Quantum free energy of scalar vibrations on the CdSO₄ net with two types of bond at T = 1/8

The infinite CdSO₄ net has sites A and B in each cell (r₁,r₂,r₃). With a bare letter meaning cell 0, the bonds of type 1 are the translates of A–A(0,1,0), A–B and B–B(1,0,0); those of type 2 are the translates of A–B(0,0,−1). Each site has one displacement u, with mass 1. Bonds have energy ½κ(u − u′)², with κ = 2 on type 1 and 1 on type 2. With ħ and Boltzmann's constant 1, bound W, the excess of the quantum over the classical free energy per mode.

Bounds are rounded outwards (lower ones down, upper ones up), and the gaps between them come from the printed numbers.

W is the mean of g = T ln(sinh y/y), y = 4√x, over the eigenvalues x = ω² of D, the matrix of force constants. As a sum of T ln(1 + x/ν²) over Matsubara frequencies ν, g(x) has derivatives of alternating sign. The largest absolute row sum of D is 14, so x ≤ 14.

Summing the squares in a row of Dᵏ gives the diagonal of D²ᵏ.
D²: 7² + 3×2² + 1² = 62; D⁴: 62² + 3×28² + 14² + 6×4² + 6×2² = 6512; D⁶: 616² + 3×338² + 172² + 6×84² + 6×42² + 2×10² + 14×8² + 13×4² + 2² = 806000.

For k = 0, 1, …, the moments mₖ = ⟨xᵏ⟩ begin 1, 7, 62, 616, 6512, 71512, 806000, 9260608. The means of (14 − x)xᵏ begin 7, 36, 252, 2112, 19656, 195168.

A Gauss, Radau or Lobatto rule replaces the spectrum by a few weighted nodes with the same moments up to order K, fixing none, one or both ends of x's range as nodes. The others are the roots of a polynomial that is orthogonal under the weight which vanishes at those ends. The rule integrates a Hermite interpolant of g, whose remainder has one sign, so rules with a node at 0 give lower bounds and the others upper bounds.
K = 1: Lobatto gives (1/2) g(0) + (1/2) g(14), so W ≥ 0.722.
   Gauss gives g(7), so W ≤ 0.942.
K = 2: Radau gives (13/62) g(0) + (49/62) g(62/7), so W ≥ 0.862.
   Radau gives (49/62) g(36/7) + (13/62) g(14) ≈ 0.609823 + 0.303185, so W ≤ 0.914.
K = 3: Lobatto gives (13/98) g(0) + (36/49) g(7) + (13/98) g(14) ≈ 0 + 0.6916 + 0.1918, so W ≥ 0.883.
   Gauss, from the roots of x² − 14x + 36, gives 0.5000 g(7 − √13) + 0.5000 g(7 + √13) ≈ 0.2924 + 0.6104, so W ≤ 0.903.
K = 4: Radau, from the roots of 39x² − 616x + 2024, gives (65/1012) g(0) + 0.5282 g(4.661) + 0.407598 g(11.1335) ≈ 0 + 0.38207 + 0.51267, so W ≥ 0.8947.
   Radau, from the roots of 39x² − 476x + 1044, gives 0.40760 g(2.8665) + 0.52817 g(9.3386) + (65/1012) g(14) ≈ 0.2123 + 0.5960 + 0.0929, so W ≤ 0.9012.
K = 5: Lobatto, from the roots of 3x² − 42x + 118, gives (5/118) g(0) + 0.457627 g((21 − √87)/3) + 0.457627 g((21 + √87)/3) + (5/118) g(14) ≈ 0 + 0.29353 + 0.54239 + 0.06127, so W ≥ 0.8971.
   Gauss, from the roots of 13x³ − 273x² + 1622x − 2436, gives 0.2924 g((91 − 17√13)/13) + (120/289) g(7) + 0.2924 g((91 + 17√13)/13) ≈ 0.1299 + 0.3909 + 0.3794, so W ≤ 0.9002.
K = 6: Radau, from the roots of 1015x³ − 23454x² + 160426x − 301204, gives 0.0236717 g(0) + 0.359885 g(3.0784) + 0.379497 g(8.0416) + 0.236946 g(11.987) ≈ 0 + 0.19688 + 0.39000 + 0.31181, so W ≥ 0.8986.
   Radau, from the roots of 1015x³ − 19176x² + 100534x − 132936, gives 0.236946 g(2.0126) + 0.379497 g(5.9584) + 0.359885 g(10.9216) + 0.0236717 g(14) ≈ 0.09613 + 0.32220 + 0.44735 + 0.03423, so W ≤ 0.9000.

Gaps are relative to the last row's midpoint, W ≈ 0.900, and some odd K are skipped.
K | W ≥ | W ≤ | gap/W
6 | 0.8986 | 0.9000 | 0.16%
7 | 0.89911 | 0.89974 | 0.070%
8 | 0.89934 | 0.89967 | 0.037%
10 | 0.899490 | 0.899590 | 0.011%
12 | 0.899534 | 0.899567 | 0.0037%
14 | 0.899548 | 0.899560 | 0.0013%
16 | 0.8995528 | 0.8995570 | 0.00047%
These rules and 16 exact moments took 0.1 s. The Wigner–Kirkwood series begins 7/3 − 496/45 + 45056/405 − 6668288/4725 ≈ −1309, with growing terms. Over a range of T, K = 8 gives:
T | W ≥ | W ≤
1/2 | 0.473303 | 0.473304
1/4 | 0.702597 | 0.702623
1/8 | 0.89934 | 0.89967
1/16 | 1.04046 | 1.04137
1/32 | 1.1324 | 1.1339

Doubling the mass of every A changes the moments to 1, 21/4, 305/8, 5229/16, 98017/32, …, and K = 16 then gives 0.7359056 ≤ W′ ≤ 0.7359092. The reduced isotopic partition-function ratio r per A has ln r = 2(W − W′)/T, so 2.61829 ≤ ln r ≤ 2.61843, where Bigeleisen and Mayer's first-order formula gives 9.33.